Choosing moments to bound the energy of a C₁₂H₁₀ hydrocarbon with one square and one pentagon in the Hubbard model

The molecule is C₁₂H₁₀, with the SMILES C=C1C=C(C2=CC=C2)C(=C)C1=C. Its 12 carbons, numbered in that order, have one π orbital each, and the 13 bonds are 1–2–…–8, 9–10, 11–12, 2–11, 4–9, 5–8 and 9–11. The Hamiltonian is H = −Σ tᵢⱼhᵢⱼ + U Σ nᵢ↑nᵢ↓, where hᵢⱼ = Σσ (c†ᵢσ cⱼσ + h.c.) hops along a bond. The hopping tᵢⱼ is 1.1 on 1–2, 3–4, 9–10 and 11–12, 0.9 on 2–3, 2–11, 4–5, 4–9 and 9–11, and 1 on the other bonds, with U = 2.

E₀ is the lowest energy of this finite lattice model with 12 π electrons. Which of 12 families of constraints raise a lower bound on it most cheaply?

Bounds are rounded outwards (lower ones down, upper ones up), and in the table of candidates, shares between 1.5% and 2% are rounded down. Unless stated otherwise, gaps and percentages come from the printed numbers.

The Hückel levels are −2.366, −2.000, −1.287, −1.145, −0.531, 0 (twice), 0.658, 0.711, 1.711, 2.001 and 2.249, so 12 free electrons leave an open shell, with two in the two orbitals at 0, at a total of −14.66. With the interaction, the best determinant found, which breaks spin symmetry with |n↑ − n↓| up to 0.65, gives E₀ ≤ −9.249, and a Lanczos vector of spin 0 over 853,776 determinants gives E₀ ≤ −10.036. Their difference, 0.787, serves as the correlation energy.

A ground state makes the matrix ⟨A†B⟩ positive semidefinite for A, B in any list of operators, and has ⟨A†(Σnᵢ − 12)⟩ = 0, so the least ⟨H⟩ under these conditions is a lower bound. The first list has 1, cᵢσ, nᵢ, nᵢ↑nᵢ↓, cᵢ↑cᵢ↓, the spins Sᵢ and their adjoints. Averaging over spin rotations and the symmetry (6↔8) leaves 413 unknown moments, and the bound is −14.660. No state has the optimal moments found. They make atom 11 empty, single and double with probabilities p₀ = 0.000, p₁ = 1.000 and p₂ = 0.000, for which Cauchy–Schwarz limits √(⟨h₂,₁₁⟩² + ⟨h₉,₁₁⟩² + ⟨h₁₁,₁₂⟩²) to √(8p₁)(√p₀ + √p₂) = 0.00, yet they have √(0.656² + 0.669² + 1.760²) = 1.99.

At atom 2 the equations of motion are
  [c₂↑, H] = −1.1c₁↑ − 0.9c₃↑ − 0.9c₁₁↑ + 2n₂↓c₂↑,
  [n₂↓c₂↑, H] = 2n₂↓c₂↑ − 1.1(n₂↓c₁↑ − S⁻₂c₁↓ + c†₁↓c₂↑c₂↓) − 0.9(n₂↓c₃↑ − S⁻₂c₃↓ + c†₃↓c₂↑c₂↓) − 0.9(n₂↓c₁₁↑ − S⁻₂c₁₁↓ + c†₁₁↓c₂↑c₂↓).
They suggest some of these 12 candidates, each taken together with adjoints, spin-rotated images and i ↔ j:
- Hubbard operators: nᵢ↓cᵢ↑ on the 12 atoms
- bond hops: c†ᵢσ cⱼσ′ on the 13 bonds
- bond pairs: cᵢσ cⱼσ′ on the 13 bonds
- spin-dressed electrons: Sᶻᵢcⱼ↑ + S⁻ᵢcⱼ↓ on the 13 bonds
- charge-dressed electrons: nᵢcⱼ↑ on the 13 bonds
- pair-dressed holes: c†ⱼ↓cᵢ↑cᵢ↓ on the 13 bonds
- electron triples: cᵢ↑cᵢ↓cⱼ↑ on the 13 bonds
- assisted hops: Σσ (nᵢ,−σ − ½)c†ᵢσ cⱼσ on the 13 bonds
- distant spin dressings: Sᶻᵢcₖ↑ + S⁻ᵢcₖ↓ on the 17 pairs i, k two bonds apart
- distant charge dressings: nᵢcₖ↑ on the 17 pairs i, k two bonds apart
- two-site density matrices: ρ ⪰ 0 on the 13 bonds
- three-site density matrices: ρ ⪰ 0 on the 19 connected triples

Each round tries every candidate left. The table gives the share of the remaining gap that it closes, and in brackets the moments that it adds. Of those that close at least 2% and a third of the round's largest share, the best per added moment is kept. A row ends when its family is kept, and too large means over 3500 moments. Nothing tried in round 5 reaches 2%, so we stop there. Figures for sets whose bounds aren't printed use unrounded values.

candidate | round 1 | round 2 | round 3 | round 4 | round 5
Hubbard operators | 86% (167) | 78% (134)
bond hops | 69% (539) | 54% (517) | 0.3% (517) | 10% (468) | 1% (398)
bond pairs | 45% (239) | 22% (217) | 0% (217) | 0% (200) | 0% (200)
spin-dressed electrons | 0% (450) | 42% (417) | 65% (619)
charge-dressed electrons | 57% (450) | 34% (417) | 13% (619) | 8% (961) | too large
pair-dressed holes | 51% (424) | 23% (402) | 8% (604) | 10% (944) | too large
electron triples | 0% (301) | 5% (279) | 0% (279) | 0% (262) | 0% (262)
assisted hops | 42% (945) | 20% (912) | 0% (896) | 0% (896) | too large
distant spin dressings | 0% (750) | 8% (750) | 55% (958) | 50% (1456)
distant charge dressings | 0.4% (741) | 1.7% (741) | 17% (949) | 3% (1513) | too large
two-site density matrices | 36% (33)
three-site density matrices | 63% (1184) | 42% (1151) | 28% (1104) | 25% (925) | too large

round | added | moments | largest block | seconds for the kept set | E₀ ≥ | gap/correlation energy
1 | two-site density matrices | 446 | 22 | 0.3 | −12.990 | 375%
2 | Hubbard operators | 580 | 22 | 0.4 | −10.685 | 82%
3 | spin-dressed electrons | 1199 | 44 | 1.4 | −10.262 | 29%
4 | distant spin dressings | 2655 | 75 | 10 | −10.149 | 14%

The spin-dressed electrons work together with the two-site density matrices: they raise the bound by under 0.001 in round 1, but by 1.250 in round 2. Once the Hubbard operators are in, the gain from bond hops falls from 1.591 to 0.002. Leaving one family out of the final set multiplies its gap by 1.00 (two-site density matrices), 15 (Hubbard operators), 2.6 (spin-dressed electrons) and 2.0 (distant spin dressings).

Here are some uncertified moments of the optima found, beside the symmetry-averaged trial state's. Spin correlations are left out where the energy needn't fix them yet.

moment | round 1 | round 2 | round 4 | trial state
⟨n₁⟩ | 0.997 | 0.996 | 0.995 | 0.994
⟨n₂⟩ | 1.003 | 1.002 | 1.003 | 1.002
⟨n₃⟩ | 1.000 | 1.005 | 1.007 | 1.007
⟨n₄⟩ | 1.000 | 1.004 | 1.006 | 1.006
⟨n₅⟩ | 1.000 | 0.997 | 1.000 | 0.999
⟨n₁↑n₁↓⟩ | 0.060 | 0.109 | 0.135 | 0.147
⟨n₂↑n₂↓⟩ | 0.062 | 0.167 | 0.180 | 0.182
⟨n₃↑n₃↓⟩ | 0.046 | 0.128 | 0.158 | 0.169
⟨n₄↑n₄↓⟩ | 0.047 | 0.161 | 0.182 | 0.187
⟨n₅↑n₅↓⟩ | 0.035 | 0.120 | 0.148 | 0.148
⟨h₁₂⟩ | 1.309 | 1.479 | 1.526 | 1.586
⟨h₂₃⟩ | 1.147 | 0.860 | 0.813 | 0.746
⟨h₂,₁₁⟩ | 0.880 | 0.691 | 0.647 | 0.619
⟨h₃₄⟩ | 1.161 | 1.307 | 1.377 | 1.439
⟨h₄₅⟩ | 1.014 | 0.926 | 0.902 | 0.835
⟨S₁·S₂⟩ | – | – | −0.376 | −0.394
⟨S₂·S₃⟩ | – | – | −0.113 | −0.089
⟨S₂·S₁₁⟩ | – | – | −0.059 | −0.057
⟨S₃·S₄⟩ | – | – | −0.300 | −0.320

The mean occupations per one-electron orbital, each rounded on its own, are:

level | round 1 | round 2 | round 4 | trial state
−2.366 | 1.983 | 1.978 | 1.959 | 1.959
−2.000 | 1.985 | 1.970 | 1.951 | 1.944
−1.287 | 1.973 | 1.932 | 1.933 | 1.927
−1.145 | 1.998 | 1.915 | 1.927 | 1.921
−0.531 | 1.931 | 1.732 | 1.841 | 1.860
0.000 | 0.993 | 0.997 | 1.004 | 1.000
0.658 | 0.029 | 0.204 | 0.123 | 0.117
0.711 | 0.042 | 0.183 | 0.115 | 0.117
1.711 | 0.014 | 0.040 | 0.054 | 0.061
2.001 | 0.052 | 0.030 | 0.045 | 0.047
2.249 | 0.006 | 0.024 | 0.045 | 0.047

With the multipliers checked in interval arithmetic, the families kept give −10.149 ≤ E₀ ≤ −10.036. For other values of U, here is the bracket with the first list and Hubbard operators, and the share of it that one more family closes.

U | 1 | 4 | 8 | 16
E₀ ≤ | −12.107 | −7.113 | −4.213 | −2.233
E₀ ≥ | −12.433 | −8.192 | −5.379 | −3.047
bond hops | 0% | 0.3% | 1% | 1%
bond pairs | 0% | 0% | 0% | 0%
spin-dressed electrons | 65% | 64% | 66% | 70%
charge-dressed electrons | 10% | 16% | 19% | 18%
pair-dressed holes | 6% | 6% | 5% | 2%
electron triples | 0% | 0% | 0% | 0%
assisted hops | 0% | 0% | 0% | 0%
distant spin dressings | 62% | 45% | 30% | 15%
distant charge dressings | 24% | 9% | 3% | 1%
two-site density matrices | 0% | 0% | 0% | 0%
three-site density matrices | 30% | 29% | 32% | 35%